Is there a complete gap above band 2 of a rectangular lattice with plane group p2mg?

An atom in the infinite continuum has H = −∇² + V with

V = 0.6 cos y + 0.5 sin x sin 2y.

The coordinates are the phases bᵢ·r of the cell's reciprocal basis, so ∇² = ∂x² + 0.75∂y², with energies in units of ħ²b₁²/2m. Reciprocal vectors G = (h, j) have integer entries, and |G|² = h² + 0.75j². Bound Δ = min E₃(k) − max E₂(k), over the whole Brillouin zone of the primitive cell.

Bounds are rounded outwards (lower ones down, upper ones up), and squared distances are rounded up. Percentages and bounds on Δ come from the printed numbers, unless marked “before rounding” or “by slope”.

Term by term V ≥ −(0.6×1 + 0.5×1) = −1.1, and subdividing the cell proves V ≥ v = −0.962. Treated as separate oscillators (uncertified), the wells give Δ ≈ 0.59.

well at (in units of π) | per primitive cell | V | curvatures κ | quanta √(2κ) | lowest level
(1/2, 0.81) | 2 | −0.961 | 0.470, 1.78 | 0.970, 1.89 | 0.469
(3/2, 0.34) | 2 | −0.133 | 0.426, 1.06 | 0.923, 1.46 | 1.059

Symmetry and time reversal leave 1/4 of the zone, a quadrilateral with corners Γ = (0, 0), Y = (0, 1/2), X = (1/2, 0) and S = (1/2, 1/2), where |k|² ≤ 7/16. Plane waves up to a cutoff give upper bounds. On the rest H(k) ≥ d(G) = (|G| − |k|max)² − 0.962. If every d exceeds 1, subtracting Σ V|G⟩⟨G|V/(d − 1) over them (Schur) gives a lower matrix, whose levels below 1 are lower bounds at every k. Where a coarse search puts the edges, the two matrices give:

G² up to | waves | least d | E₂ at Γ | E₃ at (1/5, 1/2)
3 | 11 | (√4 − 0.661)² − 0.962 ≈ 0.8 | ≤ 0.631, no lower bound | ≤ 0.514, no lower bound
6.75 | 23 | (√7 − 0.661)² − 0.962 ≈ 3.0 | [0.614, 0.627] | [0.4916, 0.5009]
13 | 51 | (√15.75 − 0.661)² − 0.962 ≈ 10.0 | [0.622100, 0.622107] | [0.496781, 0.496798]

With 51 waves, the symmetry points and corners show that Δ ≤ 0.65 − 0.622 = 0.028:

k | levels for V = 0 | lower bands, roughly | E₂ | E₃
Γ | 0, 3/4 (×2) | −0.21 | [0.622, 0.623] | [0.798, 0.799]
Y | 3/16 (×2), 19/16 (×4) | −0.18 | [0.388, 0.389] | [0.802, 0.803]
X | 1/4 (×2), 1 (×4) | 0.03 | [0.033, 0.034] | [0.908, 0.909]
S | 7/16 (×4) | 0.07 | [0.066, 0.067] | [0.649, 0.650]

In between, use that H(k) − |k|² is affine in k. Cut the domain into six cells and freeze the two lowest states of each centre. Their top Ritz value is at least E₂ and convex in k, so the corners prove E₂ ≤ 0.720:

corners | top Ritz value there
Γ, Y, (1/4, 1/4) | 0.720, 0.428, 0.507
Γ, (1/4, 0), (1/8, 1/8) | 0.715, 0.366, 0.526
(1/8, 1/8), (1/4, 0), (1/4, 1/4) | 0.530, 0.351, 0.360
(1/4, 0), X, (1/4, 1/4) | 0.343, 0.043, 0.370
(1/4, 1/4), Y, S | 0.380, 0.719, 0.141
(1/4, 1/4), X, S | 0.355, 0.078, 0.129

For E₃, cut the domain afresh, and in each cell add to the lower matrix a large multiple of the projector on the centre's two lowest states. That has rank two, so the least eigenvalue μ is still at most E₃. For any point c, μ − |k − c|² is concave in k, so its least value at the corners bounds the whole cell. With rounded entries this gives E₃ ≥ 0.460:

corners | μ there | c | squared distance to c | least difference
Γ, (0, 1/4), (1/4, 1/4) | 0.774, 0.758, 0.460 | (1/4, 1/4) | 0.110, 0.063, 0 | 0.460
Γ, X, S | 0.660, 0.889, 0.559 | (0.31, 0.31) | 0.169, 0.109, 0.064 | 0.491
(0, 1/4), Y, (1/8, 3/8) | 0.790, 0.802, 0.587 | (1/8, 3/8) | 0.028, 0.028, 0 | 0.587
(0, 1/4), (1/8, 3/8), (1/8, 1/4) | 0.791, 0.591, 0.587 | (0.12, 0.29) | 0.016, 0.006, 0.002 | 0.585
(1/8, 1/4), (1/8, 3/8), (1/4, 1/4) | 0.590, 0.556, 0.508 | (1/4, 1/4) | 0.016, 0.028, 0 | 0.508
(1/4, 1/4), Y, S | 0.543, 0.490, 0.577 | (0.16, 0.5) | 0.055, 0.026, 0.116 | 0.461

Conversely, E₂ ≥ 0.622100 at Γ and E₃ ≤ 0.481835 at about (0.240, 0.500), found by the bisection below, so Δ ≤ −0.140265. The slack is the distance to that, as a share of its size. Now bisect the worst cell repeatedly, each half keeping its parent's bound if that is better. Here the corner values and distances aren't rounded. For comparison, the last column uses only that √(E + 0.962) has slope at most 1 in k, with at least as many cells.

cells | max E₂ ≤ | min E₃ ≥ | Δ ≥ | slack | time | Δ ≥, by slope
2 + 2 | 0.781 | 0.299 | −0.482 | 244% | 58 ms | −1.642
6 + 6 | 0.720 | 0.460 | −0.260 | 85% | 0.2 s | −0.893
24 + 24 | 0.6229 | 0.4776 | −0.1453 | 3.6% | 0.8 s | −0.418
100 + 100 | 0.622107 | 0.481827 | −0.140280 | 0.011% | 3.7 s | −0.210

So −0.140280 ≤ Δ ≤ −0.140265, and the bands overlap. Before rounding, the cutoff's uncertainty in the two levels behind the upper bound makes up nearly all of this interval. Discarding the cells whose bounds rule them out puts the maximum within 0.002 of Γ and the minimum within 0.005 of (0.24, 0.5), up to symmetry, so the overlap is indirect. The symmetry points and corners alone overestimate Δ by at least 0.649 − 0.623 + 0.1402 = 0.1662.

The same proof at other depths gives:

V scaled by | max E₂ | min E₃ | Δ
0.5 | [0.729, 0.730] | [0.451, 0.452] | [−0.279, −0.277]
1 | [0.622100, 0.622107] | [0.481827, 0.481835] | [−0.140280, −0.140265]
1.5 | [0.406, 0.407] | [0.496, 0.497] | [0.089, 0.091]
2 | [0.136, 0.138] | [0.393, 0.394] | [0.255, 0.258]

The gap opens between 1 and 1.5 times this depth.